Free energy of the three-state Potts antiferromagnet in a field on the medial martini lattice

The infinite medial martini lattice has sites A to F in each cell (x,y). The bonds are A–B, A–C, A–E(1,−1), A–F(0,−1), B–C, B–D, B–E, C–D, C–F, D–E, D–F, E–F(−1,0) and their translates, where a bare letter means cell 0. Each site has a colour a, b or c. δᵢⱼ is 1 for equal colours, uᵢ is 1 for colour a, and both are otherwise 0. The Boltzmann weight has a factor (2/5)^δᵢⱼ for each bond and (3/2)^uᵢ for each site. Z sums these weights on a box of N sites with free boundaries. Bound p = lim (ln Z)/N, which is −βf per site.

Bounds are rounded outwards (lower ones down, upper ones up). Gaps and percentages come from the printed numbers.

Give the states a, b, c independent probabilities (3/8, 5/16, 5/16) on every site. By Gibbs–Bogoliubov, p is at least any state's entropy plus its mean log weight, here 1.09478 + (43/64) ln(2/5) + (3/8) ln(3/2), so p ≥ 0.6311.

Order the sites by y, then x, then letter, and write the weight as a product of one factor W per site, which depends on that site and on a few earlier ones, its shield. Summing over the last site turns its W into a number R(shield), and so on backwards, so each site multiplies Z by between min R and max R. Moving a positive factor from some sites in one W to their translates in another leaves p unchanged, and can make R more even. Each site is numbered 0, and its shield 1, 2, … is the first k of its list, but always includes those before the semicolon, with which it interacts.
A: E(1,−1), F(0,−1); F(−1,0), E(2,−1), F(1,−1), E(3,−1), F(2,−1)
B: A; F(−1,0), E(2,−1), F(1,−1), E(−1,0), F(−2,0), E(3,−1)
C: B, A; F(−1,0), E(2,−1), F(1,−1), E(3,−1), F(2,−1)
D: C, B; F(−1,0), E(2,−1), F(1,−1), E(3,−1), F(2,−1)
E: D, B, F(−1,0); E(−1,0), F(−2,0), C, E(−2,0)
F: D, C; E(2,−1), F(1,−1), E(3,−1), F(2,−1), E
Shield states are listed up to exchanging b and c.

With nothing moved, only the sites that interact with site 0 matter.
A: W = (2/5)^(δ₀₁ + δ₀₂) · (3/2)^u₀, so R(aa) = 6/25 + 2 = 56/25, R(ab) = R(ba) = 3/5 + 2/5 + 1 = 2, R(bb) = 3/2 + 4/25 + 1 = 133/50, R(bc) = 3/2 + 2×2/5 = 23/10.
B: W = (2/5)^δ₀₁ · (3/2)^u₀, so R(a) = 3/5 + 2 = 13/5, R(b) = 3/2 + 2/5 + 1 = 29/10.
C: W = (2/5)^(δ₀₁ + δ₀₂) · (3/2)^u₀, so R(aa) = 6/25 + 2 = 56/25, R(ab) = R(ba) = 3/5 + 2/5 + 1 = 2, R(bb) = 3/2 + 4/25 + 1 = 133/50, R(bc) = 3/2 + 2×2/5 = 23/10.
D: W = (2/5)^(δ₀₁ + δ₀₂) · (3/2)^u₀, so R(aa) = 6/25 + 2 = 56/25, R(ab) = R(ba) = 3/5 + 2/5 + 1 = 2, R(bb) = 3/2 + 4/25 + 1 = 133/50, R(bc) = 3/2 + 2×2/5 = 23/10.
E: W = (2/5)^(δ₀₁ + δ₀₂ + δ₀₃) · (3/2)^u₀, so R(aaa) = 12/125 + 2 = 262/125, R(aab) = R(aba) = R(baa) = 6/25 + 2/5 + 1 = 41/25, R(abb) = R(bab) = R(bba) = 3/5 + 4/25 + 1 = 44/25, R(abc) = R(bac) = R(bca) = 3/5 + 2×2/5 = 7/5, R(bbb) = 3/2 + 8/125 + 1 = 641/250, R(bbc) = R(bcb) = R(bcc) = 3/2 + 4/25 + 2/5 = 103/50.
F: W = (2/5)^(δ₀₁ + δ₀₂) · (3/2)^u₀, so R(aa) = 6/25 + 2 = 56/25, R(ab) = R(ba) = 3/5 + 2/5 + 1 = 2, R(bb) = 3/2 + 4/25 + 1 = 133/50, R(bc) = 3/2 + 2×2/5 = 23/10.
Hence 2 × 13/5 × 2 × 2 × 7/5 × 2 ≤ e^(6p) ≤ 133/50 × 29/10 × 133/50 × 133/50 × 641/250 × 133/50, and 0.677 ≤ p ≤ 0.987.

At k = 1, move factors from 1,2 of A to 0,3 of E; 1,2 of C to 0,1 of B; 1,2 of D to 0,1 of C; 1,2 of E to 0,2 of D; 1,2 of F to 0,1 of D; 1 of B to 0 of A; 2 of C to 0 of A; 1 of E to 0 of D; 2 of F to 0 of C and 1 of F to 0 of D.
A: W = (2/5)^(δ₀₁ + δ₀₂) · (3/2)^u₀ · (6/7)^δ₁₂ · (9/10)^(2u₀), so R(aa) = 0.167 + 2×0.857 = 1.881, R(ab) = R(ba) = 0.486 + 0.400 + 1 = 1.886, R(bb) = 1.0414 + 0.1371 + 0.8571 ≈ 2.036, R(bc) = 1.215 + 2×0.400 = 2.015.
B: W = (2/5)^δ₀₁ · (3/2)^u₀ · (7/6)^δ₀₁ · (10/9)^u₁, so R(a) = 7/9 + 2×10/9 = 3, R(b) = 3/2 + 7/15 + 1 = 89/30.
C: W = (2/5)^(δ₀₁ + δ₀₂) · (3/2)^u₀ · (6/7)^δ₁₂ · (9/8)^(−u₀ + δ₀₁) · (10/9)^u₂, so R(aa) = 8/35 + 2×20/21 = 32/15, R(ab) = 3/5 + 2/5 + 1 = 2, R(ba) = 16/27 + 1/2 + 10/9 = 119/54, R(bb) = 8/7 + 27/175 + 6/7 = 377/175, R(bc) = 4/3 + 9/20 + 2/5 = 131/60.
D: W = (2/5)^(δ₀₁ + δ₀₂) · (3/2)^u₀ · (8/9)^(u₀ + δ₁₂) · (5/4)^δ₀₂ · (6/5)^δ₀₁ · (6/7)^u₀, so R(aa) = 0.244 + 2×0.889 = 2.022, R(ab) = 0.549 + 0.500 + 1 = 2.049, R(ba) = 0.571 + 0.480 + 1 = 2.051, R(bb) = 1.016 + 0.213 + 0.889 = 2.118, R(bc) = 1.143 + 0.480 + 0.500 = 2.123.
E: W = (2/5)^(δ₀₁ + δ₀₂ + δ₀₃) · (3/2)^u₀ · (7/6)^(u₁ + δ₀₃) · (4/5)^δ₁₂, so R(aaa) = 1.971, R(aab) = 1.593, R(aba) = 1.960, R(abb) = 2.084, R(abc) = 1.711, R(baa) = 1.680, R(bab) = 1.787, R(bac) = 0.600 + 0.400 + 0.467 = 1.467, R(bba) = 1.488, R(bbb) = 2.060, R(bbc) = 1.701, R(bca) = 1.500, R(bcb) = R(bcc) = 1.500 + 0.187 + 0.400 = 2.087.
F: W = (2/5)^(δ₀₁ + δ₀₂) · (3/2)^u₀ · (5/6)^δ₁₂ · (9/8)^(u₁ + u₂), so R(aa) = 81/320 + 2×135/128 = 189/80, R(ab) = R(ba) = 27/40 + 9/20 + 9/8 = 9/4, R(bb) = 5/4 + 2/15 + 5/6 = 133/60, R(bc) = 3/2 + 2×2/5 = 23/10.
Hence, rounding outwards, 1.880 × 89/30 × 2 × 2.021 × 1.466 × 133/60 ≤ e^(6p) ≤ 2.036 × 3 × 119/54 × 2.123 × 2.087 × 189/80, and 0.715 ≤ p ≤ 0.825.

Next, arbitrary moved factors are optimized for each side separately, the lower one by a local search. The upper bound is then the Markov entropy decomposition, which replaces the entropy per site by that of a site given its shield. Gaps are relative to Δ = p − 0.6229, the gain over uniformly random states, which is 0.148 at the midpoint of the best bounds.
k | shield states | p ≥ | p ≤ | gap/Δ | time
1 | 36 | 0.749 | 0.785 | 24% | 0.2 s
2 | 39 | 0.755 | 0.785 | 20% | 0.3 s
3 | 84 | 0.77033 | 0.77115 | 0.55% | 0.2 s
4 | 246 | 0.77062 | 0.77089 | 0.18% | 0.5 s
5 | 732 | 0.7707412 | 0.7707511 | 0.0067% | 1 s
6 | 2,190 | 0.7707422 | 0.7707502 | 0.0054% | 8 s
7 | 6,564 | 0.7707426 | 0.7707488 | 0.0042% | 57 s

The Bethe approximation, 0.7953, lies 17% of Δ above the best upper bound. At k = 4, the upper bound is 0.987 with nothing moved, 0.9233 with one-site factors, 0.77498 with pairs, 0.77090 with triples and 0.77089 with four-site factors, as with all factors.

The local distribution that attains the k = 7 upper bound has, uncertified, ⟨δᵢⱼ⟩ = 0.200 and ⟨uᵢ⟩ = 0.371, against 0.336 and 0.375 in the product state. With the weight (3/2)^(uᵢ) changed to w^(uᵢ), w = 150/101 gives p ≤ 0.7670663 and w = 303/200 gives p ≤ 0.7744405. As p is convex in ln w, with slope ⟨uᵢ⟩, chords to p ≥ 0.7707426 prove 0.3694 ≤ ⟨uᵢ⟩ ≤ 0.3717, averaged over sites.